Stability against breakup of charges (−2, +3, +2, −2) of masses (3, 1.5, 1.5, 1)

Four point charges move in continuous three-dimensional space, with H = Σ pᵢ²/2mᵢ + Σᵢ<ⱼ qᵢqⱼ/rᵢⱼ and ħ = 1. Particles 1 to 4 have charges −2, +3, +2, −2 and masses 3, 1.5, 1.5, 1. E is the bottom of the spectrum, at zero total momentum. Labels such as 12 name groups of particles. Is there a bound state, and by how much?

All bounds are rounded outwards (lower ones down, upper ones up), with T and the required −V rounded up. Percentages come from the printed numbers and, except the first trial function's, are rounded down.

By the HVZ theorem the continuum starts at the lowest breakup into two fragments. A trial energy proves binding only against lower bounds on those. A fragment with no attraction counts as 0, and a pair with attraction −g/r and ν = 1/mᵢ + 1/mⱼ has −g²/(2ν). Triples are bounded below by a verified local energy (Barta) or by their pairs. Upper bounds come from Gaussians or from their own breakups. Rounded outwards:
12: g = 6, ν = 1, energy −18
13: g = 4, ν = 1, energy −8
24: g = 6, ν = 5/3, energy −10.8
34: g = 4, ν = 5/3, energy −4.8
123: [−18.0240, −18.0000], not shown to be below its pair 12
124: [−20.1031, −20.0567], at least 11% below its pair 12
134: [−8.0135, −8.0000], not shown to be below its pair 13
234: [−10.8127, −10.8000], not shown to be below its pair 24

The breakups are:
fragments | their charges | energy
12 + 34 | +1, 0 | −22.8
124 + 3 | −1, +2 | [−20.1031, −20.0567]
13 + 24 | 0, +1 | −18.8
123 + 4 | +3, −2 | [−18.0240, −18.0000]
234 + 1 | +3, −2 | [−10.8127, −10.8000]
134 + 2 | −2, +3 | [−8.0135, −8.0000]
14 + 23 | −4, +5 | 0
The lowest is 12 + 34.

A first trial function is exp(−Σ aᵢⱼrᵢⱼ²), with a₁₂ = 10, a₁₃ = 0.031, a₂₄ = 0.025, a₃₄ = 1.6 and the rest zero. Its kinetic energy is (3/2)Σaν ≈ (3/2)(10 × 1 + 0.031 × 1 + 0.025 × 5/3 + 1.6 × 5/3) ≈ 19.11. Each ⟨1/r⟩ is √(8/(πΩ)), where Ω is the pair's resistance in a network of conductances aᵢⱼ: Ω₁₂ = 0.09986, Ω₁₃ = 18.00, Ω₁₄ = 18.07, Ω₂₃ = 18.01, Ω₂₄ = 18.08, Ω₃₄ = 0.6196. The potential energy is −6 × 5.050 − 4 × 0.3761 + 4 × 0.3754 + 6 × 0.3760 − 6 × 0.3753 − 4 × 2.027 ≈ −38.41. The total, about −19.30, is 15% short of −22.8000.

Sums of such Gaussians, with every aᵢⱼ locally optimized as a random search adds terms, under a growing cap on their widths, give in ball arithmetic the upper bounds U. Margins are relative, and rounded down.
Gaussians | U | margin below −22.8000 | seconds
1 | −19.33 | −15.3% | 0.08
3 | −22.08 | −3.16% | 0.3
8 | −22.73 | −0.308% | 0.7
20 | −22.7947 | −0.0233% | 1.6
60 | −22.8940 | 0.412% | 3.1
200 | −22.9098 | 0.481% | 13

U first passes −22.8000 with 60 Gaussians. The system is bound, by at least 0.109. A separate splitting of H into triples gives E ≥ −24.571, so the binding energy is at most 1.78.

In the last trial state (⟨1/r⟩ is rounded so as to raise the energy, and ⟨r⟩ is uncertified):
pairs | qᵢqⱼ | ⟨1/r⟩ | ⟨r⟩ | ⟨r⟩ of the pair alone
12 | −6 | 5.7912 | 0.264 | 0.250
13 | −4 | 1.2058 | 1.33 | 0.375
14 | +4 | 1.3124 | 1.25 | –
23 | +6 | 1.0755 | 1.35 | –
24 | −6 | 1.4905 | 1.24 | 0.417
34 | −4 | 2.2517 | 0.671 | 0.625
Its potential energy is thus V ≤ −45.817, and its kinetic energy is found to be T ≤ 17.453/m₁ + 17.627/m₂ + 2.8534/m₃ + 3.4394/m₄. For other masses the same state, best dilated, gives E ≤ −V²/(4T). That proves binding if it's below each breakup whose fragments don't have opposite charges, since a 1/r tail binds any that do. For example:
change | T | E ≤ | those breakups ≥ | verdict
m₁ × 0.8 | 24.366 | −21.538 | −21.416 (12 + 34) | bound
m₁ × 1.25 | 21.748 | −24.130 | −24.086 (12 + 34) | bound
m₂ × 0.8 | 25.849 | −20.302 | −20.229 (12 + 34) | bound
m₂ × 1.25 | 20.561 | −25.524 | −25.570 (12 + 34) | undecided
m₃ × 0.8 | 23.387 | −22.439 | −22.364 (12 + 34) | bound
m₃ × 1.25 | 22.531 | −23.292 | −23.218 (12 + 34) | bound
m₄ × 0.8 | 23.771 | −22.077 | −22.174 (12 + 34) | undecided
m₄ × 1.25 | 22.223 | −23.615 | −23.455 (12 + 34) | bound
At the original masses it's enough that −V ≥ 45.711 > √(4 × 22.911 × 22.8000). The repulsions add up to at most 11.71 and can only raise thresholds, so they could all be 0.90% stronger.

Suppose that only one level of the trial state's symmetry lay below ρ = −22.8000, which isn't proved. With the state's variance of 19.0 and ρ − U ≥ 0.109, Temple's inequality would give E ≥ −22.90982 − 19.0/0.109 ≥ −198, no better than −24.571. A further calculation, which weights the residual by the inverse kinetic energy (Lehmann and Goerisch), would give −23.179. Without the hypothesis, this shows only that some level lies between that value and ρ.